Bound states of a network with five attractive vertices and two leads

The wires are AB, AD, BC, CE, DE, DF, DG, FH, GI, IJ of length 1. Half-infinite leads start at A and B. A continuous ψ has the energy ∫ψ′² + Σαψ(vertex)², with α = −1 at C and I; α = −1/2 at B, F and H; α = 0 at A, D and J; α = 1 at E and G. Count the levels λ = −κ² below the continuum, and bound them.

Bounds on λ and κ are rounded outwards (lower ones down, upper ones up), and for the supersolution κ coth κℓ is rounded down and κ/sinh κℓ up. Percentages and factors come from the printed bounds, and are rounded up.

For given vertex values, named after the vertices, the least energy is approached with ψ linear on the wires and nearly constant on the leads:

2A² + 3B²/2 + C² + 4D² + 3E² + 3F²/2 + 3G² + H²/2 + I² + J² − 2AB − 2AD − 2BC − 2CE − 2DE − 2DF − 2DG − 2FH − 2GI − 2IJ
= (1/2)(H − 2F)² − (1/2)(F + 2D)² + (J − I)² + 2(A − B/2 − D/2)² + (B − C − D/2)² + 3(E − C/3 − D/3)² − (1/3)(C + 5D/2)² + 7(D − G/7)² + (20/7)(G − 7I/20)² − (7/20)I².

With three negative squares, there are exactly three negative levels.

Cutting every wire at its midpoint lowers all levels, and forcing ψ = 0 at a vertex's neighbours raises the lowest. Either way, each attractive vertex is left at the centre of a star, whose κ solves one equation.

vertex | cut star | pinned star
B | κ[1 + 2 tanh(κ/2)] = 1/2, κ ≤ 0.367 | unbound: Σ1/ℓ = 2 ≥ 1/2
C, I | κ[2 tanh(κ/2)] = 1, κ ≤ 1.044 | unbound: Σ1/ℓ = 2 ≥ 1
F | κ[2 tanh(κ/2)] = 1/2, κ ≤ 0.723 | unbound: Σ1/ℓ = 2 ≥ 1/2
H | κ[tanh(κ/2)] = 1/2, κ ≤ 1.044 | unbound: Σ1/ℓ = 1 ≥ 1/2

So λ₁ ≥ −1.09. No pinned star binds, though the network does.

For given vertex values, the least energy plus κ²∫ψ² is a quadratic form. Its matrix Q has the diagonal α + κ×(leads) + Σκ coth κℓ and the off-diagonals −κ/sinh κℓ. At κ = 0.62, (κ coth κℓ, κ/sinh κℓ) is (1.124, 0.939) for ℓ = 1. Rounded down and applied to (12, 13, 20, 23, 13, 67, 18, 101, 37, 31), Q gives

A: 2.868×12 − 0.939×(13 + 23) = 0.612
B: 2.368×13 − 0.939×(12 + 20) = 0.736
C: 1.248×20 − 0.939×(13 + 13) = 0.546
D: 4.496×23 − 0.939×(12 + 13 + 67 + 18) = 0.118
E: 3.248×13 − 0.939×(20 + 23) = 1.847
F: 1.748×67 − 0.939×(23 + 101) = 0.68
G: 3.248×18 − 0.939×(23 + 37) = 2.124
H: 0.624×101 − 0.939×67 = 0.111
I: 1.248×37 − 0.939×(18 + 31) = 0.165
J: 1.124×31 − 0.939×37 = 0.101

Such a positive vector with no negative row (a supersolution) makes Q positive semidefinite, so λ₁ ≥ −0.3844. In general Q has one negative pivot for each level below −κ². Take the pivots from A to J.

At κ = 0.608 they are 2.85, 2.04, 0.806, 4.10, 1.84, 1.49, 2.95, 0.017, 0.791, 0.0012, and at 0.607 the negative one is J's −0.017, so −0.3697 ≤ λ₁ ≤ −0.3684.
At κ = 0.48 they are 2.63, 1.78, 0.630, 3.82, 1.27, 1.33, 2.75, −0.140, 0.862, 0.00024, and at 0.479 the negative ones are H's −0.14 and J's −0.0017, so −0.23040 ≤ λ₂ ≤ −0.22944.
At κ = 0.288 they are 2.34, 1.43, 0.374, 3.35, −0.455, 1.84, 3.30, −0.0075, 1.04, 0.094, and at 0.287 the negative ones are E's −0.47, H's −0.012 and J's −0.026, so −0.08295 ≤ λ₃ ≤ −0.08236.

Against those upper bounds, κ² of the deepest cut stars overstates the binding energies by at most a factor of 3.0, a factor of 4.8 and a factor of 14, and the supersolution, with κ set just above the numerical ground state's, overstates the first by at most 4.4%.

With R the inverse of the zero-energy form's matrix, changing one α by −1/Rᵥᵥ makes that form singular, and a level passes through zero.

vertex | α | Rᵥᵥ | the count becomes
A | 0 | 1/28 | 4 for α < −28
B | −1/2 | −10/7 | 2 for α ≥ 1/5
C | −1 | −59/28 | 2 for α ≥ −31/59 ≈ −0.525
D | 0 | 1/7 | 4 for α < −7
E | 1 | 1/28 | 4 for α < −27
F | −1/2 | −10/7 | 2 for α ≥ 1/5
G | 1 | 0 | 3 for every α
H | −1/2 | −26/7 | 2 for α ≥ −3/13 ≈ −0.231
I | −1 | −20/7 | 2 for α ≥ −13/20 ≈ −0.650
J | 0 | −13/7 | 2 for α ≥ 7/13 ≈ 0.538